Quantum Max Cut on a graph with 9 vertices and 18 edges

On 9 qubits, hᵢⱼ = (1 − SWAPᵢⱼ)/2 projects on a singlet. Bound the top eigenvalue λ of Σ hᵢⱼ over the 18 edges 1–2, 1–3, 1–5, 2–3, 2–6, 3–4, 4–5, 4–6, 4–8, 4–9, 5–6, 5–7, 5–8, 6–7, 6–9, 7–8, 7–9, 8–9.

Bounds are rounded outwards (lower ones down, upper ones up). Percentages come from the printed bounds, and the share of λ that the matching achieves is rounded down.

Any state's score bounds λ from below. A maximum cut, {1,3,6,8,9} | {2,4,5,7}, misses 1–3, 4–5, 5–7, 6–9, 8–9, and scores 13/2 as a product state. Singlets on the matching 2–6, 3–4, 5–7, 8–9 leave 1/4 on the other edges, and score 4 + 14/4 = 7.5.

From above, a star of d edges has Σh ≤ (d+1)/2, so the positive parts of 2⟨h⟩ − 1 form a fractional matching. Its dual, yᵢ + yⱼ ≥ 1 with y = 1/2 on every vertex, gives λ ≤ (18 + 4.5)/2 = 11.25.

Squares of Hermitian operators are nonnegative, and expand by h² = h and {hᵢⱼ, hᵢₖ} = (hᵢⱼ + hᵢₖ − hⱼₖ)/2. Images are under the 6 symmetries generated by (1 2)(5 6)(8 9) and (1 2 3)(4 5 6)(7 9 8).
  (6 − 3(h₁₅ + h₅₇ + h₅₈) − (h₄₅ + h₅₆))² = 36 − 15(h₁₅ + h₅₇ + h₅₈) − 6(h₄₅ + h₅₆) − 1.5(h₁₄ + h₁₆ + h₄₇ + h₄₈ + h₆₇ + h₆₈) − 4.5(h₁₇ + h₁₈ + h₇₈) − 0.5h₄₆, weight 8, 3 images
  (8 − 4h₁₅ − 2(h₄₅ + h₅₆) − 3(h₅₇ + h₅₈))² = 64 − 28h₁₅ − 16(h₄₅ + h₅₆) − 22.5(h₅₇ + h₅₈) − 4(h₁₄ + h₁₆) − 6(h₁₇ + h₁₈) − 2h₄₆ − 3(h₄₇ + h₄₈ + h₆₇ + h₆₈) − 4.5h₇₈, weight 4, 3 images
  (3 − 2(h₁₂ + h₁₃ + h₂₃))² = 9 − 6(h₁₂ + h₁₃ + h₂₃), weight 39
  (3 − 2(h₇₈ + h₇₉ + h₈₉))² = 9 − 6(h₇₈ + h₇₉ + h₈₉), weight 30
The weighted sum is ≥ 0, with constant 3×8×36 + 3×4×64 + 39×9 + 30×9 = 2253. Dropping non-edges, each coefficient of −h should reach 234:
  1–2, 1–3, 2–3: 39×6 = 234
  1–5, 2–6, 3–4: 8×15 + 4×28 = 232, short by 2 each
  4–5, 4–6, 5–6: 2×8×6 + 8×0.5 + 2×4×16 + 4×2 = 236
  4–8, 4–9, 5–7, 5–8, 6–7, 6–9: 8×1.5 + 8×15 + 4×3 + 4×22.5 = 234
  7–8, 7–9, 8–9: 8×4.5 + 4×4.5 + 30×6 = 234
Since h ≤ 1, λ ≤ (2253 + 6)/234 < 9.6539.

Diagonalization certifies 8.88419 ≤ λ ≤ 8.88420. Measured from the lower end, the stars are 27% off and these squares 8.7%. At level k of a hierarchy, a semidefinite program finds the best sum of squares of degree-k polynomials in Paulis or swaps:
  Pauli level 1 (9 moments): λ ≤ 12.3751, 39% off
  swap level 1 (81 moments): λ ≤ 9.1694, 3.2% off
  Pauli level 2 (81 moments): λ ≤ 9.1074, 2.5% off
  swap level 1 plus products of two edges (305 moments, 0.3 s): λ ≤ 8.88421, <0.001% off

Uncertified ⟨h⟩ at swap level 1 (in brackets, one of several top eigenstates, symmetrized), for one edge of each symmetry class: 0.48 (0.46) on 1–2, 0.73 (0.71) on 1–5, 0.40 (0.44) on 4–5, 0.47 (0.44) on 4–8, 0.50 (0.49) on 7–8. The relaxation puts 12.251 on the 36 pairs within {1…9}, where a total spin ≥ 1/2 allows (9 − 1)(9 + 3)/8 = 12. That constraint alone gives 9.0625, closing 37% of the gap.

Total spin 9/2 scores 0. For each lower total spin S, the top eigenvalue, and its bound from swap level 1 with ⟨hS²⟩ = S(S+1)⟨h⟩ imposed:
  S = 7/2, irrep [8,1], dimension 9 − 1 = 8: x/2 ≈ 3.440, where x³ − 15x² + 72x − 111 = 0; bound 3.466
  S = 5/2, irrep [7,2], dimension 36 − 9 = 27: 5.964; bound 6.131
  S = 3/2, irrep [6,3], dimension 84 − 36 = 48: 7.785; bound 8.015
  S = 1/2, irrep [5,4], dimension 126 − 84 = 42: 8.884; bound 9.063
Only S = 1/2 has a bound reaching λ.

By the printed squares alone, the matching achieves 7.5/9.6539 ≥ 77.6% of λ.